A lower bound from an effective Hamiltonian: 4 electrons in 4 orbitals of alane with its Al–H2, Al–H3 and Al–H4 bonds stretched to 3.85 Å

Alane (AlH₃, SMILES [AlH3]), with its Al–H2, Al–H3 and Al–H4 bonds stretched from 1.55 to 3.85 Å. We keep 4 electrons in 4 delocalized RHF/6-31G orbitals, named by their main parts, and freeze the other 12. Filled in the mean field: 1 = σ(H2–Al–H3) + σ(H2–Al–H4), 2 = σ(H2–Al–H3) − σ(H2–Al–H4). Empty: 3 = s(H2) + s(H3) + s(H4), 4 = p(Al).
H = Σ h_pq E_pq + ½ Σ (pq|rs) (E_pq E_rs − δ_qr E_ps), where E_pq = a†_p↑ a_q↑ + a†_p↓ a_q↓. It is defined by these rounded integrals, in millihartree, with h_pq = h_qp and (pq|rs) = (qp|rs) = (rs|pq). Any others are small, and are set to zero.
h11 = −781, h22 = −782, h33 = −786, h44 = −623, h13 = 1, h14 = 37, h34 = −1
(11|11) = 278, (11|22) = 155, (11|33) = 240, (11|44) = 183, (22|22) = 279, (22|33) = 240, (22|44) = 153, (33|33) = 278, (33|44) = 164, (44|44) = 282
(12|12) = 63, (13|13) = 147, (14|14) = 37, (23|23) = 147, (24|24) = 11, (34|34) = 30
(11|13) = 94, (11|14) = −49, (11|34) = −41, (22|13) = −95, (22|14) = −5, (22|34) = 42, (33|14) = −43, (44|13) = 21, (44|14) = 31, (44|34) = −9
(12|23) = −96, (12|24) = −22, (13|14) = −36, (13|34) = −65, (14|34) = 16, (23|24) = 36

The aim is a lower bound on the lowest singlet level of one symmetry from a small matrix. The search is for the few configurations that have to be treated exactly. The exact low levels and their states were computed first, by diagonalization. No proof relies on them, but they were used to pose the problem, and help to choose the symmetry, where to start, which bounds to try or keep and when to stop. A ket such as |u20d⟩ is the normalized, spin-adapted configuration with those occupations n1, n2, …, where u and d are single electrons that raise and lower the running spin by ½ (Condon–Shortley phases, creators in orbital order). Numbers are shown rounded, so 0.00 need not be exactly zero, and bounds are rounded outwards. Any number whose inputs aren't all shown comes from unrounded values, and a list of the lowest or largest may stop within a tie.

Setting up
Every term of H conserves the parity of n2. E₁ ≤ E₂ ≤ … are the levels of H on the 12 singlet configurations of 4 electrons with n2 even.
Measure energies from ⟨2200|H|2200⟩ = 2h11 + 2h22 + (11|11) + (22|22) + 4(11|22) − 2(12|12) = −2·781 − 2·782 + 278 + 279 + 4·155 − 2·63 = −2075. The mean field of |2200⟩, F_pq = h_pq + Σ_r n_r [(pq|rr) − ½(pr|rq)], has F11 = −256, F22 = −256, F33 = −120 and F44 = 1, with the rest at most 1 in size.
The lowest diagonal energies:
  |2200⟩ at 0
  ⟨u20d|H|u20d⟩ = F44 − F11 − (11|44) + 2(14|14) = 1 + 256 − 183 + 2·37 = 148
  ⟨0220|H|0220⟩ = 2F33 − 2F11 + (11|11) + (33|33) − 4(11|33) + 2(13|13) = −2·120 + 2·256 + 278 + 278 − 4·240 + 2·147 = 162
  ⟨2020|H|2020⟩ = 2F33 − 2F22 + (22|22) + (33|33) − 4(22|33) + 2(23|23) = −2·120 + 2·256 + 279 + 278 − 4·240 + 2·147 = 163
  |u2d0⟩ at 190

Round 1
Gershgorin's theorem, with positive weights w, comes from a square (w_g c_f ± w_f c_g)² in the amplitudes of each two coupled configurations. Outside a chosen model space, it puts H above the diagonal matrix G_f = H_ff − R_f/w_f, with R_f = Σ |H_fg| w_g over the others outside. If the model space has m configurations, then by min-max level m + 1 is at least the lowest row G_f.
Take |2200⟩ as the model space. To reach a target t, start at w = 1 and keep raising each weight to the first whole number above R_f/(H_ff − t).
Take the target t = −300, the best for the fold below of ten that were tried, each raised by bisection as far as limited weights allow. Three rows fall short, needing 601/448 = 1.3 for |u20d⟩, 620/528 = 1.2 for |u02d⟩ and 568/538 = 1.1 for |20ud⟩. The weights settle at 8 for |u20d⟩; 7 for |u02d⟩; 6 for |0220⟩, |u2d0⟩, |02ud⟩ and |20ud⟩; 5 for |2020⟩ and |0202⟩; 4 for |0022⟩, |2002⟩ and |u0d2⟩. For example:
  |u20d⟩: 148 − (147·7 to |u02d⟩ + 96·6 to |20ud⟩ + 1902 to 6 others)/8 = −290
Let i and j run over a model space, and on the span of the other configurations let H be at least a diagonal matrix with entries b_f > e. Completing the square in their amplitudes folds them into the effective Hamiltonian M_ij = H_ij − Σ_f H_if H_fj/(b_f − e) (Löwdin's partitioning). As H − e has no more negative eigenvalues than M − e, and M falls as e rises, level k is at least the lesser of e and M's k-th eigenvalue.
Fold into |2200⟩, with b_f = G_f and e = −406. This e is a round value near the best one, which was found numerically. The largest terms:
  |2020⟩: coupling 147; H_ff = 163, b_f − e = 114
  |20ud⟩: coupling 51; H_ff = 238, b_f − e = 120
  |0220⟩: coupling 147; H_ff = 162, b_f − e = 126
  |02ud⟩: coupling −51; H_ff = 203, b_f − e = 140
Then:
  M11 = 0 − 147²/114 − 147²/126 − 51²/120 − … = −408.02
So E₁ ≥ −408.1.
A configuration with the coupling v to M's eigenvector costs the bound v²/(b_f − e), against a second-order estimate of v²/(H_ff − e). Moving it into the model space should save about the difference, but moving in a low configuration may instead raise every b_f.
Candidates:
  |2020⟩: H_ff = 163, v = 147, cost 190, estimate 38
  |u20d⟩: H_ff = 148, v = 0, cost 0, estimate 0
  |u02d⟩: H_ff = 228, v = 0, cost 0, estimate 0
  |0220⟩: H_ff = 162, v = 147, cost 171, estimate 38
Moving in each one, with a new scan of the targets for each, but keeping equal weights where they do nearly as well:
  |2020⟩, with t = −270: E₁ ≥ −328
  |u20d⟩, with equal weights: E₁ ≥ −353
  |u02d⟩, with t = −210: E₁ ≥ −356
  |0220⟩, with t = −300: E₁ ≥ −332

Round 2
Take |2200⟩ and |2020⟩ as the model space.
Take the target t = −270. Two rows fall short, needing 601/418 = 1.4 for |u20d⟩ and 574/498 = 1.2 for |u02d⟩. The weights settle at 7 for |u20d⟩; 6 for |u02d⟩; 5 for |0220⟩, |02ud⟩ and |20ud⟩; 4 for |u2d0⟩, |0022⟩, |0202⟩ and |2002⟩; 3 for |u0d2⟩. For example:
  |u20d⟩: 148 − (147·6 to |u02d⟩ + 96·5 to |20ud⟩ + 1545 to 6 others)/7 = −267
Fold into |2200⟩ and |2020⟩, with b_f = G_f and e = −328. The largest terms:
  |20ud⟩: couplings 51, −66; H_ff = 238, b_f − e = 83
  |u2d0⟩: couplings 1.4, 136; H_ff = 190, b_f − e = 115
  |u02d⟩: couplings 0, −47; H_ff = 228, b_f − e = 68
  |0220⟩: couplings 147, 63; H_ff = 162, b_f − e = 119
  |02ud⟩: couplings −51, 0; H_ff = 203, b_f − e = 64
Then:
  M11 = 0 − 147²/119 − 51²/64 − 51²/83 − … = −266.4
  M22 = 163 − 136²/115 − 66²/83 − 63²/119 − … = −135.6
  M12 = 147 − 147·63/119 + 51·66/83 − 11·30/183 + … = 107.0
M's lower triangle:
  |2200⟩: −266.4
  |2020⟩: 107.0, −135.6
Its eigenvalues are −326.4 and −75.6. So E₁ ≥ −328.
The eigenvector for E₁ is (0.87, −0.49). Candidates:
  |20ud⟩: H_ff = 238, v = 77, cost 72, estimate 10
  |u2d0⟩: H_ff = 190, v = −65, cost 37, estimate 8.2
  |u20d⟩: H_ff = 148, v = 0, cost 0, estimate 0
  |u02d⟩: H_ff = 228, v = 22.83, cost 7.6, estimate 0.94
  |0220⟩: H_ff = 162, v = 97, cost 79, estimate 19
Moving in each pair, with a new scan of the targets for each:
  |20ud⟩ and |u2d0⟩, with t = −180: E₁ ≥ −275
  |20ud⟩ and |u20d⟩, with t = −120: E₁ ≥ −274
  |20ud⟩ and |u02d⟩, with t = −120: E₁ ≥ −292
  |20ud⟩ and |0220⟩, with t = −150: E₁ ≥ −280
  |u2d0⟩ and |u20d⟩, with t = −110: E₁ ≥ −279
  |u2d0⟩ and |u02d⟩, with t = −140: E₁ ≥ −277
  |u2d0⟩ and |0220⟩, with t = 0.2 H_ff − 250: E₁ ≥ −286
  |u20d⟩ and |u02d⟩, with t = −70: E₁ ≥ −257
  |u20d⟩ and |0220⟩, with t = −110: E₁ ≥ −271
  |u02d⟩ and |0220⟩, with t = −110: E₁ ≥ −254

Round 3
Take |2200⟩, |2020⟩, |u02d⟩ and |0220⟩ as the model space.
Take the target t = −110. Three rows fall short, needing 362/258 = 1.4 for |u20d⟩, 417/348 = 1.2 for |20ud⟩ and 535/526 = 1.0 for |0202⟩. The weights settle at 7 for |u20d⟩; 6 for |20ud⟩; 5 for |02ud⟩ and |0202⟩; 4 for |0022⟩, |2002⟩ and |u0d2⟩; 3 for |u2d0⟩. For example:
  |u20d⟩: 148 − (96·6 to |20ud⟩ + 113·5 to |0202⟩ + 638 to 4 others)/7 = −106
Fold into |2200⟩, |2020⟩, |u02d⟩ and |0220⟩, with b_f = G_f and e = −254. The largest terms:
  |20ud⟩: couplings 51, −66, −84, 0; H_ff = 238, b_f − e = 159
  |2002⟩: couplings 11, 30, 92, 0; H_ff = 485, b_f − e = 169
  |u2d0⟩: couplings 1.4, 136, −36, −132; H_ff = 190, b_f − e = 179
  |u20d⟩: couplings 0, 0, 147, −92; H_ff = 148, b_f − e = 148
  |02ud⟩: couplings −51, 0, 96, 66; H_ff = 203, b_f − e = 156
  |0022⟩: couplings 0, 37, 66, 11; H_ff = 413, b_f − e = 158
Then:
  M11 = 0 − 51²/156 − 51²/159 − 37²/168 − … = −41.8
  M22 = 163 − 136²/179 − 66²/159 − 37²/158 − … = 15.5
  M33 = 228 − 147²/148 − 96²/156 − 92²/169 − … = −109.6
  M44 = 162 − 132²/179 − 92²/148 − 66²/156 − … = −26.2
  M24 = 63 + 135.8·131.5/179.3 − 37·11/158 = 160.0
M's lower triangle:
  |2200⟩: −41.8
  |2020⟩: 165.2, 15.5
  |u02d⟩: 52.6, −89.1, −109.64
  |0220⟩: 163.2, 160.0, −11.7, −26.2
Its eigenvalues are −252.0, −181.8, −40.3 and 311.9. So E₁ ≥ −254.
The eigenvector for E₁ is (0.64, −0.50, −0.56, −0.14). Candidates:
  |20ud⟩: H_ff = 238, v = 113, cost 81, estimate 26
  |u20d⟩: H_ff = 148, v = −70, cost 33, estimate 12
  |02ud⟩: H_ff = 203, v = −96, cost 59, estimate 20
Moving in each pair, with a new scan of the targets for each:
  |20ud⟩ and |u20d⟩, with t = 40: E₁ ≥ −219.2
  |20ud⟩ and |02ud⟩, with t = 0: E₁ ≥ −232.5
  |u20d⟩ and |02ud⟩, with t = 20: E₁ ≥ −241.8

Round 4
Take |2200⟩, |2020⟩, |u02d⟩, |0220⟩, |20ud⟩ and |u20d⟩ as the model space.
Take the target t = 40. Three rows fall short, needing 186/163 = 1.1 for |02ud⟩, 383/373 = 1.0 for |0022⟩ and 422/376 = 1.1 for |0202⟩. The weights settle at 7 for |02ud⟩, |0022⟩ and |0202⟩; 6 for |2002⟩; 5 for |u2d0⟩ and |u0d2⟩. For example:
  |02ud⟩: 203 − (54·7 to |0202⟩ + 51·7 to |0022⟩ + 405 to 2 others)/7 = 40
Fold into |2200⟩, |2020⟩, |u02d⟩, |0220⟩, |20ud⟩ and |u20d⟩, with b_f = G_f and e = −219.2. The largest terms:
  |2002⟩: couplings 11, 30, 92, 0, −79, 31; H_ff = 485, b_f − e = 317
  |u2d0⟩: couplings 1.4, 136, −36, −132, 22, −30; H_ff = 190, b_f − e = 284
  |u0d2⟩: couplings 0, −23, −21, 0, −106, −36; H_ff = 558, b_f − e = 287
  |02ud⟩: couplings −51, 0, 96, 66, 63, −56; H_ff = 203, b_f − e = 260
  |0202⟩: couplings 37, 0, 0, 30, 0, 113; H_ff = 416, b_f − e = 267
  |0022⟩: couplings 0, 37, 66, 11, 51, 0; H_ff = 413, b_f − e = 281
Then:
  M11 = 0 − 51²/260 − 37²/267 − 11²/317 − … = −15.5
  M22 = 163 − 136²/284 − 37²/281 − 30²/317 − … = 88.6
  M33 = 228 − 96²/260 − 92²/317 − 66²/281 − … = 144.0
  M44 = 162 − 132²/284 − 66²/260 − 30²/267 − … = 80.3
  M24 = 63 + 135.8·131.5/284 − 37·11/281 = 124.4
M's lower triangle:
  |2200⟩: −15.5
  |2020⟩: 145.3, 88.6
  |u02d⟩: 15.8, −48.6, 144.0
  |0220⟩: 156.53, 124.44, −75.0, 80.26
  |20ud⟩: 65.9, −84.6, −101.3, −7.9, 152.8
  |u20d⟩: −27.57, 8.55, 152.2, −104.2, 106.4, 77.3
Its lowest eigenvalues are −219.1, −123.8, 0.5, 202.9 and 254.9. So E₁ ≥ −219.2.

A trial state for E₁
Let ψ be the normalized lowest state in a trial space of selected configurations, with the mean μ (an upper bound), the residual r = (H − μ)ψ and the variance σ² = |r|². Select |2200⟩, |2020⟩, |u02d⟩, |0220⟩, |20ud⟩ and |u20d⟩. Then μ = −142.196 and σ² = 12400. Here ψ = 0.82|2200⟩ − 0.40|2020⟩ − 0.31|0220⟩ − 0.22|20ud⟩ − 0.15|u02d⟩ + 0.05|u20d⟩.
The largest |r| are 93 on |02ud⟩, 40 on |0022⟩ and 34 on |u0d2⟩. Add all above 30, and then any whose new residuals are above it, which takes the trial space from six to 11 configurations. Then μ = −205.5 and σ² = 7.11.

Result
So E₁ lies in [−219.2, −205.5], a window of 13.7. Diagonalization gives E₁ = −205.54 and E₂ = −118 (computed).

A second case: 3 electrons in a doublet, with the same Hamiltonian

The aim is a lower bound on the lowest doublet level of one symmetry from a small matrix. The search is for the few configurations that have to be treated exactly. Again the exact levels and states were used to pose the problem, and help to choose the symmetry, where to start, which bounds to try or keep and when to stop.

Setting up
Every term of H conserves the parity of n2. E₁ ≤ E₂ ≤ … are the levels of H on the 9 doublet configurations of 3 electrons with n2 odd.
Measure energies from ⟨2u00|H|2u00⟩ = 2h11 + h22 + (11|11) + 2(11|22) − (12|12) = −2·781 − 782 + 278 + 2·155 − 63 = −1819. The mean field of |2u00⟩ has F11 = −379.5, F22 = −395.5, F33 = −286.5, F44 = −146.5, F13 = 48 and F34 = −23, with the rest at most 6 in size.
The lowest diagonal energies:
  |2u00⟩ at 0
  ⟨udu0|H|udu0⟩ = F33 − F11 − (11|33) + 1.5(12|12) + ½(13|13) = −286.5 + 379.5 − 240 + 1.5·63 + ½·147 = 21
  |0uud⟩ at 58.5
  ⟨0u20|H|0u20⟩ = 2F33 − 2F11 + (11|11) + (33|33) − 4(11|33) + 2(13|13) = −2·286.5 + 2·379.5 + 278 + 278 − 4·240 + 2·147 = 76
  ⟨uu0d|H|uu0d⟩ = F44 − F11 − (11|44) − ½(12|12) + 1.5(14|14) + (24|24) = −146.5 + 379.5 − 183 − ½·63 + 1.5·37 + 11 = 85
  |ud0u⟩ at 163

Round 1
Take |2u00⟩ as the model space.
Take the target t = −210, the best for the fold below of ten that were tried, each raised by bisection as far as limited weights allow. Three rows fall short, needing 285/231 = 1.2 for |udu0⟩, 365/286 = 1.3 for |0u20⟩ and 313/295 = 1.1 for |uu0d⟩. The weights settle at 7 for |udu0⟩ and |0u20⟩; 5 for |uu0d⟩; 4 for |0uud⟩ and |ud0u⟩; 3 for |0udu⟩; 2 for |uud0⟩ and |0u02⟩. For example:
  |udu0⟩: 21 − (134·7 to |0u20⟩ + 62·5 to |uu0d⟩ + 282 to 3 others)/7 = −198
Fold into |2u00⟩, with b_f = G_f and e = −328. This e is a round value near the best one, which was found numerically. The largest terms:
  |udu0⟩: coupling −136; H_ff = 21, b_f − e = 130
  |0u20⟩: coupling 147; H_ff = 76, b_f − e = 139
  |0uud⟩: coupling −44; H_ff = 58.5, b_f − e = 151
  |0u02⟩: coupling 37; H_ff = 368, b_f − e = 132
Then:
  M11 = 0 − 147²/139 − 136²/130 − 44²/151 − … = −330.203
So E₁ ≥ −330.3.
Candidates:
  |udu0⟩: H_ff = 21, v = −136, cost 142, estimate 53
  |0u20⟩: H_ff = 76, v = 147, cost 155, estimate 53
Moving in each one, with a new scan of the targets for each:
  |udu0⟩, with t = −110: E₁ ≥ −311.8
  |0u20⟩, with t = −90: E₁ ≥ −311.3

Round 2
Take |2u00⟩ and |0u20⟩ as the model space.
Take the target t = −90. Four rows fall short, the worst needing 151/111 = 1.4 for |udu0⟩, 234/175 = 1.3 for |uu0d⟩ and 305/253 = 1.2 for |ud0u⟩. The weights settle at 8 for |udu0⟩; 7 for |uu0d⟩; 6 for |0uud⟩ and |ud0u⟩; 5 for |0udu⟩; 4 for |uud0⟩; 3 for |0u02⟩. For example:
  |udu0⟩: 21 − (62.4·7 to |uu0d⟩ + 48.5·5 to |0udu⟩ + 205 to 2 others)/8 = −90
Fold into |2u00⟩ and |0u20⟩, with b_f = G_f and e = −311.3. The largest terms:
  |udu0⟩: couplings −136, 134; H_ff = 21, b_f − e = 222
  |uu0d⟩: couplings 21, 80; H_ff = 85, b_f − e = 225
  |ud0u⟩: couplings −19, 46; H_ff = 163, b_f − e = 231
  |0uud⟩: couplings −44, 50; H_ff = 58.5, b_f − e = 226
  |0u02⟩: couplings 37, 30; H_ff = 368, b_f − e = 232
Then:
  M11 = 0 − 136²/222 − 44²/226 − 37²/232 − … = −103.7
  M22 = 76 − 134²/222 − 80²/225 − 50²/226 − … = −59.7
  M12 = 147 + 136·134/222 + 44·50/226 − 21·80/225 + … = 228.5
M's lower triangle:
  |2u00⟩: −103.7
  |0u20⟩: 228.5, −59.7
Its eigenvalues are −311.3 and 147.9. So E₁ ≥ −311.3.
The eigenvector for E₁ is (0.74, −0.67). Candidates:
  |udu0⟩: H_ff = 21, v = −191, cost 164, estimate 110
  |uu0d⟩: H_ff = 85, v = −38.1, cost 6.5, estimate 3.7
  |0uud⟩: H_ff = 58.5, v = −66, cost 20, estimate 12
Moving in each one, with a new scan of the targets for each:
  |udu0⟩, with t = −50: E₁ ≥ −280.3
  |uu0d⟩, with t = −50: E₁ ≥ −302.3
  |0uud⟩, with t = −70: E₁ ≥ −293.8

Round 3
Take |2u00⟩, |0u20⟩ and |udu0⟩ as the model space.
Take the target t = −50. Three rows fall short, needing 126/108.5 = 1.2 for |0uud⟩, 171/135 = 1.3 for |uu0d⟩ and 305/213 = 1.4 for |ud0u⟩. The weights settle at 6 for |0uud⟩, |uu0d⟩ and |ud0u⟩; 4 for |uud0⟩ and |0udu⟩; 3 for |0u02⟩. For example:
  |uu0d⟩: 85 − (104·3 to |0u02⟩ + 31·6 to |0uud⟩ + 191 to 2 others)/6 = −30
Fold into |2u00⟩, |0u20⟩ and |udu0⟩, with b_f = G_f and e = −280.3. The largest terms:
  |uu0d⟩: couplings 21, 80, −62; H_ff = 85, b_f − e = 250
  |ud0u⟩: couplings −19, 46, 0; H_ff = 163, b_f − e = 233
  |0uud⟩: couplings −44, 50, 29; H_ff = 58.5, b_f − e = 241
  |0udu⟩: couplings 25, 22, −48.5; H_ff = 311.5, b_f − e = 235
  |0u02⟩: couplings 37, 30, −11; H_ff = 368, b_f − e = 282
Then:
  M11 = 0 − 44²/241 − 37²/282 − 25²/235 − … = −19.0
  M22 = 76 − 80²/250 − 50²/241 − 46²/233 − … = 25.9
  M33 = 21 − 62²/250 − 48.5²/235 − 29²/241 − … = −8.4
  M23 = 134.4 + 80·62/250 − 50·29/241 + 22·48.5/235 + … = 153.9
  M13 = −135.8 + 25·48.5/235 + 44·29/241 + 21·62/250 + … = −118.6
M's lower triangle:
  |2u00⟩: −19.0
  |0u20⟩: 147.04, 25.9
  |udu0⟩: −118.6, 153.93, −8.4
Its eigenvalues are −280.2, 104.2 and 174.6. So E₁ ≥ −280.3.

A trial state for E₁
Select |2u00⟩, |0u20⟩ and |udu0⟩. Then μ = −248.05 and σ² = 7430. Here ψ = 0.63|2u00⟩ + 0.58|udu0⟩ − 0.52|0u20⟩.
The largest |r| are 65 on |uu0d⟩, 37 on |0uud⟩ and 36 on |ud0u⟩. Add all above 30, and then any whose new residuals are above it, which takes the trial space from three to seven configurations. Then μ = −271.6 and σ² = 779.

Result
So E₁ lies in [−280.3, −271.6], a window of 8.7. Diagonalization gives E₁ = −272.91 and E₂ = 6 (computed).